Barta's bound for the XXZ model on a triangulated polyhedron with 14 vertices

For 14 spins 1/2, H = Σ (−SᵢˣSⱼˣ − SᵢʸSⱼʸ + SᵢᶻSⱼᶻ) over 36 bonds: the path 1–2–…–14, 1–4, 1–5, 1–6, 2–4, 2–6, 2–7, 3–7, 3–8, 3–10, 4–10, 4–11, 5–11, 5–14, 6–13, 6–14, 7–13, 8–10, 8–13, 9–12, 9–13, 10–12, 11–14, 12–14. Bound the lowest energy E with total Sᶻ = 0, and the step from E to the lowest energy with Sᶻ = 1.

Bounds are rounded outwards (lower ones down, upper ones up) unless marked “about”. Errors and the step's range come from the printed bounds.

Every exchange element is −1/2, though the graph has odd loops, so E ≥ min Hψ/ψ for any ψ > 0 on the 3432 configurations with 7 spins down. If a counts antiparallel bonds, ψ = 1 has Hψ/ψ = 9 − a. As a is at most 24 and averages 36×2×7×7/(14×13) = 252/13, −15 ≤ E ≤ −10.384.

Take ψ = tᵃ with t = 1.2. Exchanging an antiparallel bond's spins adds −½t^(the change in a) to the diagonal energy. The worst configuration at each a:
a | configurations | down spins of the worst | Hψ/ψ
24 | 84 | {3…7,9,12} | −3 − ½(4 + 6t⁻¹ + 10t⁻² + 4t⁻³) ≥ −12.130
23 | 224 | {1,3,5,7,9,11,12} | −2.5 − ½(2t + 5 + 8t⁻¹ + 6t⁻² + 2t⁻³) ≥ −12.196
22 | 380 | {2,5,6,7,9,10,11} | −2 − ½(t² + 2t + 8 + 10t⁻¹ + t⁻²) ≥ −12.434
21 | 552 | {2,4,5,7,8,9,11} | −1.5 − ½(3t² + 6t + 3 + 5t⁻¹ + 4t⁻²) ≥ −12.233
20 | 588 | {1,4,5,7,8,9,11} | −1 − ½(t⁴ + t³ + 3t² + 5t + 3 + 4t⁻¹ + 3t⁻²) ≥ −12.270
19 | 472 | {1,3,5,6,8,9,10} | −0.5 − ½(4t³ + 4t² + 2t + 5 + 4t⁻¹) ≥ −12.203
18 | 416 | {1,4,5,7,8,10,11} | −½(3t⁴ + 4t³ + 2t² + 4t + 2t⁻¹ + 2t⁻² + t⁻⁴) ≥ −12.176
17 | 272 | {1,2,4,8,9,10,11} | 0.5 − ½(3t⁴ + 4t³ + 2t² + 4t + 2 + 2t⁻²) ≥ −11.601
16 | 160 | {2,3,4,5,8,9,10} | 1 − ½(2t⁵ + 2t⁴ + 4t³ + 3t² + t + 1 + t⁻¹ + t⁻² + t⁻³) ≥ −11.332
15 | 136 | {1,3,4,5,8,9,10} | 1.5 − ½(2t⁵ + 5t⁴ + 5t³ + t² + t + 1) ≥ −12.313
14 | 80 | {1,3,4,5,8,10,11} | 2 − ½(4t⁵ + 6t⁴ + 2t² + 2t) ≥ −11.838
13 | 40 | {1,2,3,4,8,9,10} | 2.5 − ½(6t⁵ + 3t⁴ + 2t³ + 2t²) ≥ −11.244
12 | 24 | {1,2,3,4,7,8,10} | 3 − ½(6t⁵ + 4t³ + 2t²) ≥ −9.361
10 | 4 | {1…7} | 4 − ½(2t⁶ + 4t⁵ + 4t⁴) ≥ −8.110
So E ≥ −12.434. Raising t worsens the row a = 15, and lowering it a = 22. Numerically, those values of a hold 0.34% and 22% of the true state's weight.

For comparison, H is half the sum of the stars of 4, 5 and 6 bonds around every site, with the minima −(4 + 2)/4, −(5 + 2)/4 and −(6 + 2)/4, so E ≥ ½(−2×1.5 − 8×1.75 − 4×2) = −12.5.

The eigenvector certifies −11.58249 ≤ E ≤ −11.58248. Barta's and Rayleigh's bounds, each optimized, with parameters counted after symmetry and errors relative to that upper end:
  tᵃ (1 parameter): −12.429 (7.3%) and −11.531 (0.44%)
  a factor per bond (7 parameters): −12.228 (5.6%) and −11.545 (0.32%)
  + pairs at distance 2 (16 parameters): −11.871 (2.5%) and −11.5787 (0.033%)
  + all pairs (17 parameters): −11.846 (2.3%) and −11.5791 (0.029%)
Rayleigh's best t is about 1.234, and at its unrounded value Barta's bound is about −13.7.

With 6 spins down, such functions give [−11.478, −11.1586]. So by them alone the step lies between −11.478 + 11.5791 = 0.1011 and −11.1586 + 11.846 = 0.6874. That sector's eigenvector certifies [−11.16275, −11.16274], and the two eigenvectors narrow the difference to [0.41973, 0.41975].